Certifying the spin gap of a seven-site cluster with 14 bonds in the Hubbard model

The seven sites have one orbital each, and the 14 bonds are 1–2–3–4–5–6, 1–4, 1–5, 1–6, 1–7, 2–5, 3–5, 3–6, 3–7 and 5–7. The Hamiltonian is H = −t Σ hᵢⱼ + U Σ nᵢ↑nᵢ↓, where hᵢⱼ = Σσ (c†ᵢσ cⱼσ + h.c.) hops along a bond. Here t = −1 and U = 6, so energies are in units of |t|.

For four electrons in this finite lattice model, E(S) is the lowest energy with total spin S. Which spin lies lowest, and by how much?

Bounds are rounded outwards (lower ones down, upper ones up). Gaps and percentages come from the rounded numbers.

The one-electron levels are −2.919, −1.300, 0 (four times) and 4.218, so four free electrons close a shell below a gap of 1.300.

S | multiplets | free electrons | E(S) ≤ (numerical eigenvector)
0 | 196 | −8.44 | −5.959
1 | 210 | −7.14 | −6.020
2 | 35 | −4.22 | −4.218

The trial states suggest Δ = E(0) − E(1) ≈ 0.061, but a positive lower bound on Δ needs a lower bound on E(0) above −6.020. We minimize ⟨H⟩ over moments for which ⟨A†B⟩ is a positive semidefinite matrix, and verify the dual solution in interval arithmetic. The sector enters as ⟨A†Z⟩ = 0 for Z = Σnᵢ − 4 and the total Sᶻ − S and S⁺, which annihilate a multiplet's top state. Operators that lead to an impossible sector are set to annihilate the state. Moments are averaged over the 48 permutations of the sites that preserve H. Rung 0 draws A and B from 1, cᵢσ, nᵢ, nᵢ↑nᵢ↓, cᵢ↑cᵢ↓ and the spins Sᵢ, and each later rung adds a family, all together with adjoints, spin-rotated images and i ↔ j.

rung | added | moments | seconds | E(0) ≥ | E(1) ≥ | Δ ≥ | Δ ≤
0 | – | 39 and 68 | 0.08 | −7.746 | −7.137 | −1.726 | 1.178
1 | nᵢ↓cᵢ↑ on the 7 sites | 52 and 94 | 0.1 | −6.751 | −6.277 | −0.731 | 0.318
2 | Sᶻᵢcⱼ↑ + S⁻ᵢcⱼ↓ on the 14 bonds | 106 and 215 | 0.3 | −6.212 | −6.164 | −0.192 | 0.205
3 | Sᶻᵢcₖ↑ + S⁻ᵢcₖ↓ on the 7 pairs i, k two bonds apart | 128 and 272 | 0.4 | −6.077 | −6.062 | −0.057 | 0.103
4 | Sᶻᵢ(nⱼ↓ − ½)cⱼ↑ + S⁻ᵢ(nⱼ↑ − ½)cⱼ↓ on the 14 bonds | 210 and 432 | 0.9 | −6.011 | −6.047 | 0.009 | 0.088
5 | c†c and cc on all 21 pairs (the D, Q and G conditions) | 246 and 514 | 1.6 | −6.002 | −6.021 | 0.018 | 0.062
6 | nᵢcⱼ↑ on the 14 bonds | 329 and 702 | 3.2 | −5.980 | −6.021 | 0.040 | 0.062
7 | S⁺ᵢcⱼ↓ on the 14 bonds | 329 and 874 | 11 | −5.980 | −6.021 | 0.040 | 0.062

Rung 4 is the first to prove Δ > 0, and the last bracket is 36% as wide as the expected gap. For the other spins, a certified diagonalization gives E(2) ≥ −4.219. So the ground state is a triplet, and these bounds put every other spin at least 0.040 higher. Here the sectors are small enough for verified Cholesky factorizations of H − E. With the numerical eigenvectors they give −5.9597 ≤ E(0) ≤ −5.9596 and −6.0208 ≤ E(1) ≤ −6.0207, so 0.0610 ≤ Δ ≤ 0.0612. The differences of each rung's two lower bounds, −0.474, −0.048, −0.015, 0.036, 0.019, 0.041 and 0.041 from rung 1 on, are only estimates, and rungs 1, 2 and 3 have the sign opposite to the trial states'.

Fixing Sᶻ = 0 alone could never prove this order, since the triplet has such a component too. At rung 7 the bound with no condition on the spin is −6.054, against −5.980 for S = 0.

Some uncertified moments at rung 7, beside the symmetry-averaged trial states', are:

moment | S = 0, optimum | S = 0, trial | S = 1, optimum | S = 1, trial
⟨Sᶻ₁⟩ | 0.000 | 0.000 | 0.047 | 0.047
⟨Sᶻ₂⟩ | 0.000 | 0.000 | 0.131 | 0.131
⟨Sᶻ₅⟩ | 0.000 | 0.000 | 0.381 | 0.381
⟨h₁₂⟩ | −0.563 | −0.564 | −0.558 | −0.558
⟨h₁₅⟩ | −0.288 | −0.285 | −0.320 | −0.320
⟨h₂₅⟩ | −0.361 | −0.355 | −0.349 | −0.349
electrons per orbital at −2.919 | 1.824 | 1.819 | 1.796 | 1.796
electrons per orbital at −1.300 | 0.977 | 0.974 | 0.994 | 0.994
electrons per orbital at 0.000 | 0.295 | 0.297 | 0.301 | 0.301
electrons per orbital at 4.218 | 0.016 | 0.018 | 0.008 | 0.008

For other values of U the first rungs give these lower bounds on Δ.

U | E(1) ≤ | E(0) ≤ | difference | rung 1 | rung 2 | rung 3 | rung 4 | rung 5 | rung 6 | rung 7
−8 | −13.130 | −18.932 | −5.802 | −6.344 | −6.247 | −6.207 | −6.090 | −5.925 | −5.838 | −5.834
−2 | −8.192 | −10.404 | −2.212 | −2.303 | −2.259 | −2.235 | −2.219 | −2.217 | −2.214 | −2.214
1 | −6.801 | −7.634 | −0.833 | −0.876 | −0.842 | −0.836 | −0.835 | −0.835 | −0.834 | −0.834
2 | −6.551 | −6.963 | −0.412 | −0.629 | −0.454 | −0.426 | −0.418 | −0.416 | −0.414 | −0.414
4 | −6.221 | −6.182 | 0.039 | −0.694 | −0.182 | −0.056 | −0.012 | −0.003 | 0.012 | 0.012
8 | −5.889 | −5.808 | 0.081 | −0.738 | −0.189 | −0.055 | 0.027 | 0.037 | 0.061 | 0.061
16 | −5.637 | −5.508 | 0.129 | −0.708 | −0.161 | −0.046 | 0.071 | 0.082 | 0.112 | 0.112